Proving the ground-state spin of a square-planar d⁵ complex as the hopping varies

The cluster has seven orbitals and nine electrons, with model parameters in eV:
- ion A: orbitals xz, yz, xy, z² and x²−y² at ε = −15.6, with x²−y² raised by 0.5; U = 5, J = 0.8
- ligand L: orbitals z² and x²−y² at ε = 0; no interaction
Each atom has Σ εᵢnᵢ + U Σ nᵢ↑nᵢ↓, plus Kanamori's (U − 5J/2)nᵢnⱼ − 2J Sᵢ·Sⱼ + J(c†ᵢ↑c†ᵢ↓cⱼ↓cⱼ↑ + h.c.) for each pair of its orbitals. The hopping −t Σσ (c†ᵢσ cⱼσ + h.c.) has t = 1.5 for A(z²)–L(z²); t = 2.55 for A(x²−y²)–L(x²−y²). Ligand orbitals are named after the d orbitals whose symmetry they share.

Let H(λ) be this Hamiltonian with every hopping multiplied by λ. E(S) is the finite model's lowest energy with nine electrons and total spin S. Which spin is lowest at each point of 1 ≤ λ ≤ 2.4?

Lower bounds are rounded down, intervals where the spin is proved are rounded inwards, and those that contain a crossing outwards. Percentages come from the printed intervals.

Values on a grid prove nothing in between, but each E is a minimum of functions linear in λ, and so is concave. It therefore lies above the chord through any two lower bounds, between their points, and below the straight line ⟨H(λ)⟩ of any one trial state, whose slope is that state's hopping energy per unit λ. The lower bounds below come from verified Cholesky factorizations (the numbers of multiplets are 490 for S = 1/2, 224 for S = 3/2 and 21 for S = 5/2; 0.6 s in all), and the lines from the lowest state at each point, rounded upwards.

λ | E(1/2) ≥ | line above E(1/2) | E(3/2) ≥ | line above E(3/2) | E(5/2) ≥ | line above E(5/2)
1 | −50.6996 | −44.081 − 6.6184λ | −52.4063 | −47.0355 − 5.3707λ | −53.4020 | −50.3751 − 3.0268λ
1.4 | −53.4368 | −43.5906 − 7.0329λ | −54.6385 | −46.5828 − 5.754λ | −54.6874 | −49.9743 − 3.3664λ
1.42 | −53.5776 | −43.5682 − 7.0487λ | −54.7538 | −46.5627 − 5.7682λ | −54.7548 | −49.9568 − 3.3788λ
2.31 | −60.0834 | −42.7464 − 7.5051λ | −60.0893 | −45.8591 − 6.1602λ | −57.9353 | −49.3584 − 3.7128λ
2.4 | −60.7601 | −42.6794 − 7.5336λ | −60.6448 | −45.8041 − 6.1836λ | −58.2703 | −49.313 − 3.7321λ

The lines above E(5/2) from λ = 1 and 1.4 meet at λ ≈ 1.18021, at a height of −53.9474. The nearest rival chord, under E(3/2), is at −53.4120 there and clears both ends too, so S = 5/2 on that whole interval. Between λ = 1 and 1.4, the chord under E(3/2) minus the line −50.3751 − 3.0268λ above E(5/2) goes from 0.9956 to −0.02588, which gives S = 5/2 from 1 up to 1.389. Between λ = 2.31 and 2.4, the chord under E(1/2) minus the line −45.8591 − 6.1602λ above E(3/2) goes from 0.005762 to −0.11652, which gives S = 3/2 from 2.31 up to 2.31424. Between λ = 2.4 and 2.31, the chord under E(3/2) minus the line −42.6794 − 7.5336λ above E(1/2) goes from 0.11524 to −0.007284, which gives S = 1/2 from 2.4 down to 2.316. The points were chosen one at a time, each near the middle of a long stretch that was still open. Using every interval's chords and the lines from its two ends, they decide this much:

point added | proved | share of the range left open
1 and 2.4 | S = 5/2 on (1, 1.34); S = 3/2 on (1.53, 2.28); S = 1/2 on (2.34, 2.4) | 18%
1.4 | S = 5/2 on (1, 1.418); S = 3/2 on (1.423, 2.298); S = 1/2 on (2.325, 2.4) | 2.3%
2.31 | S = 5/2 on (1, 1.4185); S = 3/2 on (1.4225, 2.3142); S = 1/2 on (2.3146, 2.4) | 0.31%
1.42 | S = 5/2 on (1, 1.42034); S = 3/2 on (1.42058, 2.31424); S = 1/2 on (2.3146, 2.4) | 0.043%

The sextet and the quartet cross somewhere in 1.42034 ≤ λ ≤ 1.42058. At λ = 1.42 their lines' slopes are −3.3788 and −5.7682, so raising λ favours the quartet. The quartet and the doublet cross somewhere in 2.31424 ≤ λ ≤ 2.31460. At λ = 2.31 their lines' slopes are −6.1602 and −7.5051, so raising λ favours the doublet.